Overlapping pair projectors on a star with three arms

Each site has d states, and Pᵢⱼ projects two sites on the pair state (i,j) = Σₖ|kk⟩/√d. Enclose the lowest eigenvalue E₀ of
  (a) H = −P₁₂ − P₁₃ − 4P₁₄, with d = 3
  (b) H = −P₁₂ − P₁₃ − P₁₄, with d = 4
  (c) H = −P₁₂ − 2P₁₃ − P₁₄, with d = 5
  (d) H = −2P₁₂ − P₁₃ − P₁₄, with d = 4

Bounds, including intermediate ones, are rounded outwards (lower ones down, upper ones up). Percentages come from the rounded numbers as printed.

(a) Giving each term its own lowest eigenvalue, E₀ ≥ −6. Two projectors that share a site obey PP′P = P/d², so their ranges overlap by 1/d. Divide each bond's coupling into weights w for its two ends. Around one site, Σ wP is then at most the top eigenvalue of the Gram matrix with diagonal w and other entries √(ww′)/d. That matrix is diagonal plus rank one, so a number λ, no less than any w, is at least that eigenvalue if Σ w/(dλ − (d − 1)w) ≤ 1. Split −H into the left sides of
  P₁₂ + P₁₃ + 4P₁₄ ≤ 4.3, as 1/10.9 + 1/10.9 + 4/4.9 ≤ 0.9999
So E₀ ≥ −43/10 = −4.3.

For an upper bound, take 4a + b with a = (1,4)(2,3), b = (1,2)(3,4). Two such products, drawn together, form loops, and overlap by d^(loops − pairs). Pᵢⱼ multiplies that by 1 if i and j are an odd number of steps apart on a loop, by 1/d if an even number, and by 1/d² if on different loops. So
  ⟨a|H|a⟩ = −(4 + 2/9) = −38/9
  ⟨a|b⟩ = 1/3, ⟨a|H|b⟩ = −(1/3)(5 + 1/3) = −16/9
  ⟨b|H|b⟩ = −(1 + 5/9) = −14/9
and ⟨H⟩ = [16·(−38/9) + 8·(−16/9) − 14/9]/[16 + 8·(1/3) + 1] = −250/59 ≤ −4.2372.

Hence −4.3 ≤ E₀ ≤ −4.2372, a gap of 1.8% of the trial energy's depth below the spectrum's mean (at −2/3). Numerically (uncertified) E₀ ≈ −4.2997, so the upper bound has over 99% of the slack.

(b) Term by term, E₀ ≥ −3. Split −H into the left sides of
  P₁₂ + P₁₃ + P₁₄ ≤ 1.5, as 1/3 + 1/3 + 1/3 = 1
So E₀ ≥ −3/2 = −1.5.

For an upper bound, take a + b + c with a = (1,2)(3,4), b = (1,3)(2,4), c = (1,4)(2,3). So
  ⟨a|H|a⟩ = −(1 + 2/16) = −9/8
  ⟨a|b⟩ = 1/4, ⟨a|H|b⟩ = −(1/4)(2 + 1/4) = −9/16
  ⟨a|c⟩ = 1/4, ⟨a|H|c⟩ = −(1/4)(2 + 1/4) = −9/16
  ⟨b|H|b⟩ = −(1 + 2/16) = −9/8
  ⟨b|c⟩ = 1/4, ⟨b|H|c⟩ = −(1/4)(2 + 1/4) = −9/16
  ⟨c|H|c⟩ = −(1 + 2/16) = −9/8
and ⟨H⟩ = [−9/8 + 2·(−9/16) + 2·(−9/16) − 9/8 + 2·(−9/16) − 9/8]/[1 + 2·(1/4) + 2·(1/4) + 1 + 2·(1/4) + 1] = −3/2 = −1.5. The bounds meet, so E₀ = −3/2 = −1.5.

(c) Term by term, E₀ ≥ −4. Split −H into the left sides of
  P₁₂ + 2P₁₃ + P₁₄ ≤ 2.17, as 1/6.85 + 2/2.85 + 1/6.85 ≤ 0.9938
So E₀ ≥ −2.17.

For an upper bound, take 5a + b + c with a = (1,3)(2,4), b = (1,2)(3,4), c = (1,4)(2,3). So
  ⟨a|H|a⟩ = −(2 + 2/25) = −52/25
  ⟨a|b⟩ = 1/5, ⟨a|H|b⟩ = −(1/5)(3 + 1/5) = −16/25
  ⟨a|c⟩ = 1/5, ⟨a|H|c⟩ = −(1/5)(3 + 1/5) = −16/25
  ⟨b|H|b⟩ = −(1 + 3/25) = −28/25
  ⟨b|c⟩ = 1/5, ⟨b|H|c⟩ = −(1/5)(2 + 2/5) = −12/25
  ⟨c|H|c⟩ = −(1 + 3/25) = −28/25
and ⟨H⟩ = [25·(−52/25) + 10·(−16/25) + 10·(−16/25) − 28/25 + 2·(−12/25) − 28/25]/[25 + 10·(1/5) + 10·(1/5) + 1 + 2·(1/5) + 1] = −340/157 ≤ −2.1656.

Hence −2.17 ≤ E₀ ≤ −2.1656, a gap of 0.22% of the trial energy's depth below the spectrum's mean (at −4/25). Numerically E₀ ≈ −2.16569, so the lower bound has 98% of the slack.

(d) Term by term, E₀ ≥ −4. Split −H into the left sides of
  2P₁₂ + P₁₃ + P₁₄ ≤ 2.25, as 2/3 + 1/6 + 1/6 = 1
So E₀ ≥ −9/4 = −2.25.

For an upper bound, take 4a + b + c with a = (1,2)(3,4), b = (1,3)(2,4), c = (1,4)(2,3). So
  ⟨a|H|a⟩ = −(2 + 2/16) = −17/8
  ⟨a|b⟩ = 1/4, ⟨a|H|b⟩ = −(1/4)(3 + 1/4) = −13/16
  ⟨a|c⟩ = 1/4, ⟨a|H|c⟩ = −(1/4)(3 + 1/4) = −13/16
  ⟨b|H|b⟩ = −(1 + 3/16) = −19/16
  ⟨b|c⟩ = 1/4, ⟨b|H|c⟩ = −(1/4)(2 + 2/4) = −5/8
  ⟨c|H|c⟩ = −(1 + 3/16) = −19/16
and ⟨H⟩ = [16·(−17/8) + 8·(−13/16) + 8·(−13/16) − 19/16 + 2·(−5/8) − 19/16]/[16 + 8·(1/4) + 8·(1/4) + 1 + 2·(1/4) + 1] = −9/4 = −2.25. The bounds meet, so E₀ = −9/4 = −2.25.